Exactly solvable pieces for the spin-1/2 Heisenberg model on a bond-depleted triangular lattice, J = (1, 1)

Spins 1/2 sit on an infinite triangular lattice with 1/6 of its bonds removed. Its 2D cell has two sites (A, B), and A(1,0) is A shifted by (1,0) cells. Each cell's five bonds form two symmetry classes:
class 1, J₁ = 1: A–A(1,0) (making chains)
class 2, J₂ = 1: A–B, A–B(−1,0), A–B(0,−1), A–B(−1,−1) (making a connected net)
H = Σ J Sᵢ·Sⱼ counts each bond once, with ħ = 1. Bound the ground-state energy per site, e.

Decimal bounds are rounded outwards (lower ones down, upper ones up). Gaps and percentages come from the printed numbers.

Let cₖ be the mean of ⟨S·S⟩ over class k. The classes have 1/2 and 2 bonds per site, so e = (1/2)c₁ + 2c₂. An operator inequality on a small piece, averaged over its symmetry copies, constrains c₁ and c₂ in any state. Minimizing e under such constraints gives a lower bound. A piece's sites are numbered as listed, and a sum of spins shares its letter with its quantum number.

Single bonds allow −3/4 ≤ c₁, c₂ ≤ 1/4, so e ≥ −15/8, with the optimum c = (−3/4, −3/4).

Stars.
(a) On the four-arm star {A, B, B(−1,0), B(0,−1), B(−1,−1)}, K = S₂+S₃+S₄+S₅ and T = S₁+K give S₁·K = (1/2)T(T+1) − (1/2)K(K+1) − 3/8, with minimum −3/2 at (K, T) = (2, 3/2) (next −1 at (1, 1/2), then 0 at (0, 1/2)). Its four bonds of class 2 give 4c₂ ≥ −3/2, which the last optimum's −3 violates.
(b) On the six-arm star {A, B, A(1,0), A(−1,0), B(−1,0), B(0,−1), B(−1,−1)}, K = S₂+…+S₇ and T = S₁+K give S₁·K = (1/2)T(T+1) − (1/2)K(K+1) − 3/8, with minimum −2 at (K, T) = (3, 5/2) (next −3/2 at (2, 3/2), then −1 at (1, 1/2)). Its bonds 1–3, 1–4 (class 1) and 1–2, 1–5, 1–6, 1–7 (class 2) give 2c₁ + 4c₂ ≥ −2, which the last optimum's −9/2 violates.
By (a) and (b), e = (1/4)(4c₂) + (1/4)(2c₁ + 4c₂) ≥ −3/8 − 1/2 = −7/8, now at c = (−1/4, −3/8).

Simplices.
(c) On the triangle {A, B, A(1,0)}, T = S₁+S₂+S₃ gives S₁·S₂ + S₁·S₃ + S₂·S₃ = (1/2)T(T+1) − 9/8, with minimum −3/4 at T = 1/2 (next 3/4 at 3/2). Its bonds 1–3 (class 1) and 1–2, 2–3 (class 2) give c₁ + 2c₂ ≥ −3/4, which the last optimum's −1 violates.
By (a) and (c), e = (1/4)(4c₂) + (1/2)(c₁ + 2c₂) ≥ −3/8 − 3/8 = −3/4, now at c = (0, −3/8).

Complete multipartite pieces.
(d) On the square {A, A(1,0), B, B(0,−1)} (opposite corners first), K = S₁+S₂, L = S₃+S₄ and T = K+L give K·L = (1/2)T(T+1) − (1/2)L(L+1) − (1/2)K(K+1), with minimum −2 at (K, L, T) = (1, 1, 0) (next −1 at (1, 1, 1)). Its four bonds of class 2 give 4c₂ ≥ −2, which the last optimum's −3/2 satisfies.
They gain nothing, as c = (0, −3/8) still satisfies the one inequality kept for these pieces.

Pieces with weighted inner bonds.
(e) On the bow tie {B, A, A(1,0), A(0,1), A(1,1)}, K = S₂+S₃, L = S₄+S₅, M = K+L and T = S₁+M give 2S₁·M + S₄·S₅ + S₂·S₃ = T(T+1) − M(M+1) + (1/2)L(L+1) + (1/2)K(K+1) − 9/4, with minimum −5/2 at (K, L, M, T) = (0, 1, 1, 1/2) and (1, 1, 2, 3/2) (next −3/2 at (0, 0, 0, 1/2) and (1, 1, 1, 1/2)), up to swapping like groups of sites. Its bonds 2–3, 4–5 (class 1) and 1–2, 1–3, 1–4, 1–5 (class 2), counted with their weights, give 2c₁ + 8c₂ ≥ −5/2, which the last optimum's −3 violates.
By (e), e = (1/4)(2c₁ + 8c₂) ≥ −5/8, now at c = (0, −5/16).

Trial states give upper bounds.
Put B down and A up in every cell. Then 0 of 1 and 4 of 4 bonds are antiparallel, so c = (1/4, −1/4) and e ≤ −3/8 = −0.375.
On each antiparallel bond, with i up and j down, now apply exp(−2iθ SˣᵢSʸⱼ), and write s = sin θ, u = cos θ. These gates commute, and a partner of spin S shortens a site's mean spin by u^(2S). Summing 2S over a site's partners gives m = 4. With g = uᵐ⁻¹, a gated bond's ⟨S·S⟩ is multiplied by gᵢgⱼ + s(gᵢ + gⱼ), and any other's by u^(2S) for each partner that its ends don't share:
  c₁ = (1/4)u⁴
  c₂ = −(1/4)u⁶ − (1/2)su³
At s = 0.3, c ≈ (0.207025, −0.318605) and e ≤ −0.5336.
Or isolate the braced square {A, A(1,0), B, B(0,−1)}, repeated by (1,1) and (1,−1). Rotation-averaged ground states make all other bonds vanish. On {A, A(1,0), B, B(0,−1)}, K = S₃+S₄ and T = S₁+S₂+K give S₁·S₂ + S₁·K + S₂·K = (1/2)T(T+1) − (1/2)K(K+1) − 3/4, with minimum −7/4 at (K, T) = (1, 0). So e ≤ (−7/4)/4 = −7/16 = −0.4375.

Each row keeps the pieces above it, except in the last column. Gaps run from the exact fractions above to the −0.5336 of the gated state, relative to its magnitude.
pieces added | inequalities kept for these pieces (the strongest for each left side) | e ≥ | gap | e ≥ from these and single bonds
single bonds | 4 | −1.8750 | 251% | −1.8750
stars | 6 | −0.8750 | 64% | −0.8750
simplices | 1 | −0.7500 | 41% | −0.8750
complete multipartite pieces | 1 | −0.7500 | 41% | −1.3750
pieces with weighted inner bonds | 17 | −0.6250 | 17% | −0.6250
The last column also rests on:
  for simplices, e = (1/2)(−c₁) + (c₁ + 2c₂) ≥ −1/8 − 3/4 = −7/8
  for complete multipartite pieces, e = (1/2)c₁ + (1/2)(4c₂) ≥ −3/8 − 1 = −11/8
Of the inequalities kept in all rows together, 20 aren't printed above, as no bound in the table needs them.

So −0.6250 ≤ e ≤ −0.5336. With e ≤ −0.5336, the inequalities above force c₁ ≥ −0.433; −0.375 ≤ c₂ ≤ −0.158.

Varying J₂ alone also uses:
  2c₁ ≥ −1, from equal weights on the two-arm star {A, A(1,0), A(−1,0)}
  4c₁ + 6c₂ ≥ −5/2, from weights 2 (1–2, 1–3, 1–4, 1–5) and 1 (2–3, 4–5) on the bow tie {A, B, A(1,0), A(−1,0), B(−1,0)}
  6c₁ + 16c₂ ≥ −5, from weights 3 (1–2, 1–3, 1–4, 1–5, 1–6, 1–7) and 1 (2–3, 2–4, 5–6, 5–7) on the 7-site piece {A, A(1,0), B, B(0,−1), A(−1,0), B(−1,0), B(−1,−1)}
The bound is then a broken line:
J₂ | optimal c | e ≥
0 to 3/8 | (−1/2, −1/12) | −1/4 − (1/6)J₂
3/8 to 2/3 | (−5/14, −5/28) | −5/28 − (5/14)J₂
2/3 to 1 | (0, −5/16) | −(5/8)J₂
1 to 2 | (1/4, −3/8) | 1/8 − (3/4)J₂